The Hartree–Fock weight in [1.1.1]propellane, from energy moments

[1.1.1]Propellane, C₅H₆, has the SMILES C1C23CC12C3, whose order numbers its heavy atoms. The conformer taken has these (x, y, z) in Å and their images under x → −x and y → −y: C1 (0, 0, 1.30), C2 (0.79, 0, 0), C3 (0, −1.12, −0.65), H on C1 (0, −0.92, 1.88), H on C3 (0, −1.17, −1.74), H on C3 (0, −2.09, −0.15). Ĥ is the Coulomb Hamiltonian of 10 electrons (26 more are frozen) in 8 orbitals: 5b₂² 8a₁² 1a₂² 3b₁² 9a₁² of Hartree–Fock (RHF) in cc-pVDZ, and the span of their 3 most occupied MP2 natural virtuals. Its rounded integrals define a finite-basis problem, not the continuum one. Energies are in mEh, with totals counted from E(RHF) = −192.707 Eh. The Fock levels are 5b₂ −515 (33% on H), 8a₁ −514 (33% on H), 1a₂ −443, 3b₁ −443, 9a₁ −366, 4b₁ 236, 10a₁ 620 (31% on C1) and 6b₂ 622. Percentages are uncertified weights of orbitals on atoms (all H together) and, below, of vectors in excitations i → a of the RHF determinant (only the largest are listed).

ψ is the lowest of 318 ¹A₁ states (in C₂v), with energy E₀. Bound w = |⟨Φ|ψ⟩|², for the RHF determinant Φ, from its Lanczos coefficients a_k (diagonal) and b_k, which encode its energy moments, and a sharp floor under the second level. Bounds are rounded outwards. Widths are taken from the printed bounds; other table entries, intermediate steps and diagnostics use unrounded values.

As exceptions, (V/D)², the share of the variance and the share of the slack come from the printed numbers.

The second ¹A₁ level (96% 3b₁ → 4b₁), rounded down, is β = 350. A verified Cholesky factorization of Ĥ − β plus a rank-one term proves that only ψ lies below it (this step needs the whole matrix, and is not timed below). So w is Φ's whole weight below 350. These are the heaviest excitations in ψ, each with the norm V and mean energy D of its part of ĤΦ, and the first-order weight (V/D)² (all uncertified):
excitation | coupling V | energy D | (V/D)² | weight in ψ
9a₁² → 4b₁² | 136 | 680 | 0.040 | 0.024
3b₁ 9a₁ → 4b₁ 10a₁ | 137 | 1255 | 0.012 | 0.0069
1a₂ 9a₁ → 4b₁ 6b₂ | 137 | 1256 | 0.012 | 0.0068
1a₂ 3b₁ → 10a₁ 6b₂ | 74 | 1553 | 0.0023 | 0.0012
3b₁² → 4b₁² | 32 | 804 | 0.0016 | 0.0011

Their V² make up 81% of the variance, b₁² = 278.51². With a₁ = 0, Cantelli's inequality gives w ≥ 350²/(350² + 278.51²) ≈ 0.612. Next, a₂ = 1446.84, so the Ritz values are 723.42 ∓ √(723.42² + 278.51²) = −51.76 and 1498.60. As E₀ is below the first, averaging (Ĥ − 1498.60)² in Φ gives w ≤ (278.51² + 1498.60²)/1550.36² ≈ 0.967 (Gauss). For the other side, the pivots of the Lanczos matrix minus β start from d₁ = −350, with d₂ = 1446.84 − 350 + 278.51²/350 = 1318.5. Closing the chain with a* = β + b₂²/d₂ = 350 + 502.38²/1318.5 = 541.4 makes β an eigenvalue, with the levels −70.2, 350 and 1708.5 (Gauss–Radau) and the lowest eigenvector (1, −0.2522, 0.2071). No spectrum with these moments has less weight below β (Chebyshev–Markov–Stieltjes), so w ≥ 1/(1 + 0.2522² + 0.2071²) ≈ 0.903.

Repeating this for 7 steps (0.4 ms to find a_k and b_k), the lowest levels also enclose E₀ (Lehmann, Ritz). The last column uses the uncertified w = 0.95378:
k | a_k | b_k | d_k | a* | E₀ ≥ | E₀ ≤ | w ≥ | w ≤ | width/(1 − w)
1 | 0 | 279 | −350 | 128 | −221.7 | 0 | 0.612 | 1 | 8.4
2 | 1447 | 502 | 1318 | 541 | −70.3 | −51.7 | 0.903 | 0.967 | 1.4
3 | 2064 | 967 | 1523 | 964 | −59.8 | −56.0 | 0.942 | 0.959 | 0.37
4 | 2063 | 895 | 1099 | 1079 | −58.22 | −57.28 | 0.9499 | 0.9553 | 0.12
5 | 2828 | 1033 | 1749 | 960 | −57.74 | −57.53 | 0.9527 | 0.9542 | 0.032
6 | 2435 | 882 | 1475 | 877 | −57.631 | −57.593 | 0.95354 | 0.95385 | 0.0067
7 | 2755 | 946 | 1878 | 827 | −57.6079 | −57.6017 | 0.953736 | 0.953793 | 0.0012

At k = 3, 69% of the slack is in the lower bound, whose spectrum puts 0.025 at 350. The true second level has 4.1×10⁻⁸, and the heaviest excited levels have 0.012 at 636 (88% 9a₁² → 4b₁²), 0.0096 at 1249 (17% 5b₂ 3b₁ → 4b₁ 6b₂) and 0.0089 at 1614 (42% 1a₂ 3b₁ → 10a₁ 6b₂), uncertified. Lowering β to 146 or 24 would leave w ≥ 0.907 or 0.733. Knowing E₀ = −57.60 would give Eckart's w ≥ 350/407.60 ≈ 0.858, and Gordon's w ≤ 1/(1 + (57.60/278.51)²) ≈ 0.959, and then [0.9457, 0.9552] at k = 2, [0.9518, 0.9540] at k = 3 and [0.95333, 0.95383] at k = 4.